Searching for the best lower bound from a fixed number of operators: 6 electrons in 4 orbitals of Cr(CO)₆

Cr(CO)₆, octahedral at the metal. Bond lengths in Å: C6–O7 1.15. We keep 6 electrons in 4 localized RHF/6-31G orbitals, and freeze the other 102. Filled in the mean field: 1 = πz(C6–O7), 2 = dyz(Cr), 3 = dxy(Cr). Empty: 4 = πz*(C6–O7).

Let a_p and b_p remove an up and a down electron from orbital p, and E_pq = a_p†a_q + b_p†b_q. Then H = Σ h_pq E_pq + ½ Σ (pq|rs) (E_pq E_rs − δ_qr E_ps) is defined by these rounded integrals, with h_pq = h_qp and (pq|rs) = (qp|rs) = (rs|pq). Any others are set to zero. That can drop small repulsion integrals, apart from their mean field, which we add to h. With that and the rounding, this H is only a model of the active space. Energies are in millihartree.
h11 = −2073, h22 = −2104, h33 = −2105, h44 = −1754, h12 = −31, h14 = −38, h24 = 78
(11|11) = 638, (11|22) = 200, (11|33) = 198, (11|44) = 495, (22|22) = 459, (22|33) = 425, (22|44) = 283, (33|33) = 459, (33|44) = 273, (44|44) = 534
(12|12) = 7, (14|14) = 135, (23|23) = 13, (24|24) = 47, (34|34) = 3
(11|12) = 7, (11|14) = −123, (11|24) = 65, (22|12) = −13, (22|14) = 46, (22|24) = −69, (33|12) = −11, (33|14) = 42, (33|24) = −61, (44|12) = 25, (44|14) = 21, (44|24) = 63
(12|14) = 19, (12|24) = 15, (14|24) = 5, (23|34) = −3

E₀ is the lowest energy of this finite-basis H for 6 electrons with total spin 0. ⟨H⟩ is linear in the moments γ_pq = ⟨E_pq⟩ and Γ(pq|rs) = ⟨E_pq E_rs⟩ − δ_qr γ_ps, the spin-free one- and two-electron reduced density matrices (RDMs). As H is real, we can take the state to be real, with γ_pq = γ_qp and Γ(pq|rs) = Γ(rs|pq) = Γ(qp|sr). Minimizing ⟨H⟩ over all values of the moments that meet a chosen set of necessary conditions is a semidefinite program, and gives a lower bound (the variational 2-RDM method, or bootstrap).

Our operators are the excitations E_pq, the triplet excitations M_pq = √6 b_p†a_q, the singlet pairs S_pq = b_q a_p + b_p a_q, the triplet pairs T_pq = √6 a_q a_p, the hole pairs S† and T†, and c_p = √2 a_p and c†. The square roots only clear fractions. Averaging a state over all directions of its spin leaves γ and Γ unchanged, so we always do so, for trial states too. Then γ and Γ determine the averages of our operators' products. Normal ordering gives
⟨E_pq†E_rs⟩ = δ_pr γ_qs + Γ(qp|rs)
⟨M_pq†M_rs⟩ = 3δ_pr γ_qs − Γ(qp|rs) − 2Γ(qs|rp)
⟨S_pq†S_rs⟩ = Γ(pr|qs) + Γ(ps|qr)
⟨T_pq†T_rs⟩ = Γ(pr|qs) − Γ(ps|qr)
For holes, add 2δ_pq w_rs + 2δ_rs w_pq − δ_ps w_rq − δ_rq w_ps to each Γ(pq|rs), where w = δ − γ.

The N-representability conditions that we impose are:
- Sum rules, two for the number of electrons and one for the total spin: R = Σ γ_pp − 6, R_pq = Σ_r Γ(pq|rr) − 5γ_pq and V_pq = Σ_r Γ(pr|rq) + γ_pq are zero.
- Box bounds: 0 ≤ γ_pp ≤ 2, 0 ≤ Γ(pp|qq) ≤ 4, and any other γ is within ±1 and Γ within ±2.
- ⟨A†A⟩ ≥ 0 for each single operator A above.
- The square O†O has ⟨O†O⟩ ≥ 0 for every real combination O of the operators in a chosen basis, so that their moment matrix ⟨A†B⟩ is positive semidefinite. It has a block for each type of operator, and the constant 1 counts as type E. Complete blocks give the P (S, T), Q (S†, T†) and G (E, M) conditions. With only two holes, Q alone would already be exact.

This H is small enough to diagonalize, so we do that first. To make a trial state, we take the main kets of the exact lowest state, and optimize and round their amplitudes. This trial state, which we don't normalize, gives an upper bound. In its kets, pq creates the singlet pair a_p†b_q† + a_q†b_p†, and pp creates a_p†b_p†.
ψ = 100|11 22 33⟩ − 13|22 33 44⟩ − 4|11 33 44⟩ + 3|14 22 33⟩
Its energy is U ≈ −7775.485, and its correlation energy, counted from its first ket, is 19.5. The orbitals hold 1.97, 2.00, 2.00 and 0.04 electrons, each rounded separately. By the gap we mean U minus the lower bound, and by a gain or loss a rise or fall of the lower bound. We also solve with complete blocks beforehand, and use that bound and E₀ to judge our progress and decide when to stop.

We start with the operators that act only within orbitals {1, 4} or {2, 3}:
Complete blocks: c, c†
Block E: 1, E11, E14, E22, E23, E32, E33, E41, E44
Block M: M11, M14, M22, M23, M32, M33, M41, M44
Block S: all but S12, S13, S24 and S34
Block S†: all but S12†, S13†, S24† and S34†
Block T: T14, T23
Block T†: T14†, T23†
The bound is then −9247.

We may add 7 operators, and want the smallest gap. We first choose them greedily. At each step we look for single operators or small groups that would rule out the current minimizer, and shortlist them, mainly by cheap estimates that use ψ. We try each candidate by solving again, and keep the one that raises the bound most per operator. Those that we show or work through are picked afterwards: the winner, and a sample that favours large gains and violations. Choices are made before rounding, and ties or very near ties are broken arbitrarily. Gains, losses and computed bounds follow from the rounded gaps, so a very small gain or loss shows as zero. Moments, matrix entries, weights and other diagnostics are each rounded from unrounded values, so they can disagree in the last digits, or show as zero when small. Numbers are computed in floating point unless they are called proved. Proved bounds are rounded outwards, and the windows between them come from the printed numbers, as do percentages. By the minimizer we mean the optimal moments, taken near their analytic centre if they aren't unique.

In tables, O combines the new operators, and perhaps some already in the basis, so that its square has a negative average at the minimizer.

Steps 1 and 2, showing only what we keep:
step | gap | add | O | ⟨O†O⟩ | in ψ | gain
1 | 1472 | E24 | E14 + E24 | −4.0 | 0.04 | 1068
2 | 404 | E12 | E12 + E14 | −3.9 | 0.07 | 368

The dual solution is a certificate: it writes ⟨H⟩ as the bound plus nonnegative terms, such as weighted squares. A term's slack is its value in ψ, so the slacks add up to the gap and show where the bound, or ψ, falls short. In a tight certificate, an operator's square can therefore have a large weight only if the operator nearly annihilates ψ. A certificate's split into squares isn't unique, so squares that we quote in different places can come from different splits.

Step 3. The gap is 36.2. We try 23 candidates, and show 11.
Slack in each block or other part of the certificate, leaving out any that rounds to zero: box bounds 12.0, E 13.4, M 1.8, S 0.2, S† 5.5, c† 3.3.
Terms with most slack, taking at most one from each block: the square of E12 + 0.39 E44 + 0.23 E24 − 0.55 + … with weight 96 has 12; 6.0(2 − Γ(23|43)) has 12.
(a) The minimizer has Γ(23|43) = 2 (0.00 in ψ; coefficient −6 in ⟨H⟩, counting every term with this moment), γ33 = 2, γ44 = 0.26, Γ(22|33) = 3.62, Γ(23|32) = −1.81, Γ(33|44) = 0.52 and Γ(34|43) = −0.26. For O = M23 + M34,
⟨O†O⟩ = [3γ33 − 2Γ(22|33) − Γ(23|32)] + [3γ44 − 2Γ(33|44) − Γ(34|43)] − 6Γ(23|43) = 0.57 + 0.00 − 12.00 = −11.43, against less than 0.1 in ψ.
Adding M34 gains 13.0.
(b) The minimizer has γ22 = 1.81, Γ(22|44) = 0.28, Γ(24|42) = 0.06 and Γ(33|33) = 2. For O = S24† − S33†,
⟨O†O⟩ = [2 − γ22 − γ44 + Γ(22|44) + Γ(24|42)] + [4 − 4γ33 + 2Γ(33|33)] − 4Γ(23|43) = 0.27 + 0.00 − 8.00 = −7.73, against 0 in ψ.
Adding S24† gains 32.2.
Gains from other candidates: E13 → 8.6; E21 → 14.8; E34 → 13.8; E43 → 11.9; M12 → 14.9; M31 → 10.7; M43 → 11.9; S24 → 21.9; S12† → 12.3.
We keep S24†, which puts a singlet pair into dyz(Cr) and πz*(C6–O7). Since S24† puts an electron into the nearly full dyz(Cr), it nearly annihilates ψ, and its square averages to about 0 there. The new certificate has S24† in the square of S22† − 0.53 S24† − 0.32 S14† + 0.022 S33† + …, with weight 129, and its cross terms with S24† supply all of the coefficient −6 of Γ(23|43) in ⟨H⟩.

If a square averages to −v at the minimizer, forcing it up to zero should raise the bound by about kv²/2, where k is its stiffness. A new operator often gains more than that, since it allows other squares too. One extra solve gives the stiffness of every square: 1/k = gᵀ(∇²Φ)⁻¹g, where g is the gradient of that average with respect to the independent moments, and Φ = −μ Σ log det is the interior-point solver's barrier, summed over the blocks and scalar inequalities, at the central path's point with μ = gap/200. These estimates can be a poor guide, so we leave them out at steps where box bounds account for much of the gap, and out of a step's table, or its set of worked examples, if that has an estimate far above the gap.

Step 4. The gap is 3.95. We try 21 candidates, and show 10.
Terms with most slack: the square of E44 + 0.98 E22 + 0.96 E11 − 3.88 + … with weight 176 has 1.4; the square of c2† + 0.52 c1† + 0.03 c4† with weight 93 has 1.2.
(a) The minimizer has Γ(13|32) = −0.10 (0.00 in ψ; coefficient 0 in ⟨H⟩), γ33 = 2.00, Γ(13|31) = −1.96 and Γ(23|32) = −1.99. For O = E23 + 0.9 E13,
⟨O†O⟩ = [γ33 + Γ(23|32)] + 0.81[γ33 + Γ(13|31)] + 1.8Γ(13|32) = 0.010 + 0.032 − 0.180 = −0.138, against 0.031 in ψ.
Adding E13 would give the enlarged matrix the lowest eigenvalue −0.077, whose eigenvector's square has stiffness 24, which suggests a gain of 0.07. It gains 2.12.
(b) The minimizer has Γ(13|32) = −0.103 (0.00 in ψ; coefficient 0 in ⟨H⟩), γ11 = 1.96, γ33 = 2.000, Γ(11|22) = 3.89, Γ(12|21) = −1.95, Γ(12|33) = 0.04 and Γ(33|33) = 2.000. For O = M33 − 0.9 M21,
⟨O†O⟩ = [3γ33 − 3Γ(33|33)] + 0.81[3γ11 − 2Γ(11|22) − Γ(12|21)] + 1.8[Γ(12|33) + 2Γ(13|32)] = 0.00 + 0.04 − 0.30 = −0.26, against 0.008 in ψ.
Adding M21 would give eigenvalue −0.20 and stiffness 100, so we expect 2.0. It gains 3.03.
(c) The minimizer has Γ(12|22) = 0.07 (0.00 in ψ; coefficient −26 in ⟨H⟩). For A = M22 and B = M12,
⟨A†A⟩ = 3γ22 − 3Γ(22|22) = 0.00
⟨A†B⟩ = −3Γ(12|22) = −0.20, ⟨B†B⟩ = 3γ22 − 2Γ(11|22) − Γ(12|21) = 0.13
So O = A + 0.7B has ⟨O†O⟩ = −0.22, against 0.051 in ψ.
Adding M12 would give eigenvalue −0.22 and stiffness 83, so we expect 2.0. It gains 2.78.
Gains from other candidates: E21 → 2.33; M24 → 2.88; M34 → 0.05; S12 → 0.60; S13† → 2.36; T13† → 2.86; T24† → 2.86.
We keep M21, which moves an electron from πz(C6–O7) to dyz(Cr) and flips its spin. Since M21 puts an electron into the nearly full dyz(Cr), it nearly annihilates ψ, and its square averages to only 0.0094 there. The new certificate has M21 in the square of M44 + 0.85 M14 + 0.81 M22 + 0.56 M21 + …, with weight 28.

Step 5. The gap is 0.923. We try 20 candidates, and show 9.
Terms with most slack: the square of E44 + 0.97 E11 + 0.93 E22 − 3.83 + … with weight 221 has 0.69.
The minimizer has Γ(13|32) = −0.007 (0.000 in ψ; coefficient 0 in ⟨H⟩). For A = M21, B = M33 and C = M12,
⟨A†A⟩ = 3γ11 − 2Γ(11|22) − Γ(12|21) = 0.015
⟨A†B⟩ = −Γ(12|33) − 2Γ(13|32) = 0.0065, ⟨B†B⟩ = 3γ33 − 3Γ(33|33) = 0.003
⟨A†C⟩ = −3Γ(12|12) = −0.039, ⟨B†C⟩ = −Γ(12|33) − 2Γ(13|32) = 0.006, ⟨C†C⟩ = 3γ22 − 2Γ(11|22) − Γ(12|21) = 0.107
So O = A − 0.9B + 0.4C has ⟨O†O⟩ = −0.013, against 0.0017 in ψ.
Adding M12 would give eigenvalue −0.0094 and stiffness 5500, so we expect 0.24. It gains 0.240.
Other candidates:
add | lowest eigenvector of the enlarged matrix | eigenvalue −v | eigenvector's square in ψ | k | kv²/2 | gain
E21 | 0.7 E21 − 0.5 E33 + 0.3 E24 + 0.3 E44 + … | −0.0055 | 0.00071 | 29000 | 0.44 | 0.566
E42 | 0.7 E24 + 0.6 E14 − 0.2 E33 + 0.06 E42 + … | −0.0054 | 0.0027 | 13000 | 0.19 | 0.534
M24 | 0.6 M24 + 0.5 M14 + 0.5 M33 − 0.3 M11 + … | −0.020 | 0.0060 | 560 | 0.11 | 0.461
M42 | M14 − 0.1 M41 + 0.1 M21 − 0.03 M42 + … | −0.0044 | 0.0047 | 3800 | 0.037 | 0.106
S12† | 0.7 S12† + 0.6 S11† + 0.2 S22† + 0.2 S14† + … | −0.019 | 0.0024 | 0.047 | <0.001 | 0.563
S34† | 0.7 S23† − 0.7 S34† | −0.0086 | 0 | 1400 | 0.052 | 0.060
T13† | 0.7 T13† − 0.7 T23† | −0.014 | 0 | 3900 | 0.38 | 0.398
T24† | 0.7 T14† + 0.7 T24† | −0.014 | 0 | 3900 | 0.38 | 0.398
We keep E21, which moves an electron from πz(C6–O7) to dyz(Cr). The new certificate has E21 in the square of E22 + 0.93 E21 + 0.92 E44 − 3.79 + …, with weight 102.

With 5 operators added, the bound is −7775.842 and the gap is 0.357. We stop here, because the gap is already small enough. From now on we allow only 5 operators, instead of 7.

Later choices can make earlier ones redundant, so we next try swaps. We take out each of the added operators in turn, try up to 20 likely others in its place, and list the best of them. For up to seven rounds we make the best swap, unless it gains very little. After the first round, a table may show only the best swap and a random sample of the others.

Swap 1. The gap is 0.357.
Terms with most slack: the square of E22 + 0.98 E44 + 0.97 E11 − 3.96 + … with weight 230 has 0.19; the square of S22† + 0.79 S33† − 0.31 S24† + 0.24 S11† + … with weight 57 has 0.043.
take out | gap without it | put in | gap then
E12 | 1.440 | M24 | 0.375
E21 | 0.923 | S12† | 0.360
E24 | 339 | E42 | 55.5
M21 | 1.620 | M24 | 0.463
S24† | 17.61 | S24 | 4.02
These swaps would gain very little, if anything, so we stop.

A greedy search favours the blocks that it has already opened. So for each block that lacks more than 4 operators at the start, we also try filling it first, and using the others only once it stops gaining. In both stages we undo any last steps that gain little per operator. These are the operators picked, with the gap after each:
Block E first: E24 → 404; E12 → 36.2; E21 → 21.39; E34 → 9.24; E42 → 2.743.
Block M first: M24 → 686; M12 → 138.7; M34 → 13.10; M21 → 3.50; M31 → 0.684.
We also try a beam search, with a tighter shortlist. It extends each basis by only its most promising candidates, and keeps the best four such bases of each size, counting those with equal gaps as one. It picks these, with the gap after each: E24 → 404; M12 → 106.8; S24† → 5.29; S12† → 0.650; E42 → 0.240.

We can also work downwards, by completing blocks and then repeatedly dropping the new operators that the certificate needs least, until few enough are left:
blocks completed | new operators | gap with them all | left after pruning | gap
M | 8 | 0.016 | M12, M24, M31, M34, M42 | 9.33
all | 32 | 0.013 | M12, M24, M42, S12†, S34† | 18.51
We also try completing block E, but even that doesn't beat the greedy choice, so we don't prune it.

The best choice that we kept is E24, E42, M12, S12† and S24†, with a gap of 0.240 against the greedy 0.357. It has 2 operators in common with the greedy choice.

Completing every block, which gives all of P, Q and G, would leave a gap of 0.013. Adding the T1 and T2 conditions as well, ⟨O†O + OO†⟩ ≥ 0 for every cubic O, would leave 0.013.

For a proof in whole numbers, we take the conditions that we chose, and leave out operators or split blocks wherever that loses little. We then search for whole numbers near their sum-of-squares certificate for 40⟨H⟩, by lattice reduction and simulated annealing. Each Gram matrix Z below is given by its lower triangle. It is positive semidefinite, since in Gaussian elimination every pivot is positive, and so Σ Z_AB ⟨A†B⟩ ≥ 0.

1: 52879
E24: −17568 6030
E44: −14696 4874 4088
E22: −13492 4515 3745 3452
E11: −12974 4285 3610 3302 3191
E14: 2446 −960 −665 −655 −591 807
E41: 356 −138 −97 −95 −86 106 14
E42: −713 244 198 183 174 −34 −5 10
Pivots: 52879, 193, 3.4, 0.93, 0.47, 1.0, 0.04, 0.04

M14: 4883
M22: 373 4676
M11: 1698 3245 2885
M44: 220 3643 2507 2872
M41: −600 −63 −215 −42 74
M12: 299 360 324 275 −38 44
Pivots: 4883, 4648, 206, 33, 0.008, 0.52

S14†: 10036
S22†: 300 8238
S33†: 0 130 6600
S11†: −737 70 0 3142
S12†: 1179 500 0 846 3029
S24†: 1715 −2449 −60 323 1220 1594
S44†: 228 348 30 397 186 4 74
Pivots: 10036, 8229, 6598, 3087, 2586, 68, 0.01

Single squares, with |O|² = O†O: 9133|S23†|² + 1577|T24†|² + 9480|T23†|²
Sum rules: −11945 R + 7236 R11 − 880 R12 + 3360 R14 − 2291 R22 − 4880 R24 + 684 R33 + 10236 R44 + 4704 V11 + 5571 V22 − 240 V24 − 4704 V33 + 4824 V44
Subtract the averages of all these from 40⟨H⟩. For example, these coefficients of 40⟨H⟩ split as follows:
γ14: −3040 = 4228 (E) + 9936 (M) − 404 (S†) − 16800 (sum rules)
Γ(11|14): −9840 = −1354 (E) − 8898 (M) − 2948 (S†) + 3360 (sum rules)
Γ(12|21): 280 = −13024 (M) + 3029 (S†) + 10275 (sum rules)
Γ(12|24): 1200 = −1240 (M) + 2440 (S†)
Γ(14|14): 5400 = 212 (E) + 3600 (M) + 1588 (S†)
Γ(14|22): 3680 = −1500 (E) − 620 (M) + 2440 (S†) + 3360 (sum rules)
Γ(14|33): 3360 = 3360 (sum rules)
Γ(23|32): 520 = −347 (single squares) + 867 (sum rules)
Γ(24|24): 1880 = 488 (E) + 1392 (S†)
Γ(24|42): 1880 = 6040 (E) − 14572 (M) − 1577 (single squares) + 1594 (S†) + 10395 (sum rules)
The remainder is −310691 − 158γ33 − 6Γ(22|33), which by the box bounds is at least −311031.
So E₀ ≥ −311031/40. The computed bound was −7775.725, so this shorter proof gives up 0.050.

With the trial state, we have proved −7775.775 ≤ E₀ ≤ −7775.485, a window of 0.290, or 1.5% of ψ's correlation energy. Our earlier diagonalization gave E₀ ≈ −7775.499, so the lower bound is off by 0.276 and the upper by 0.014.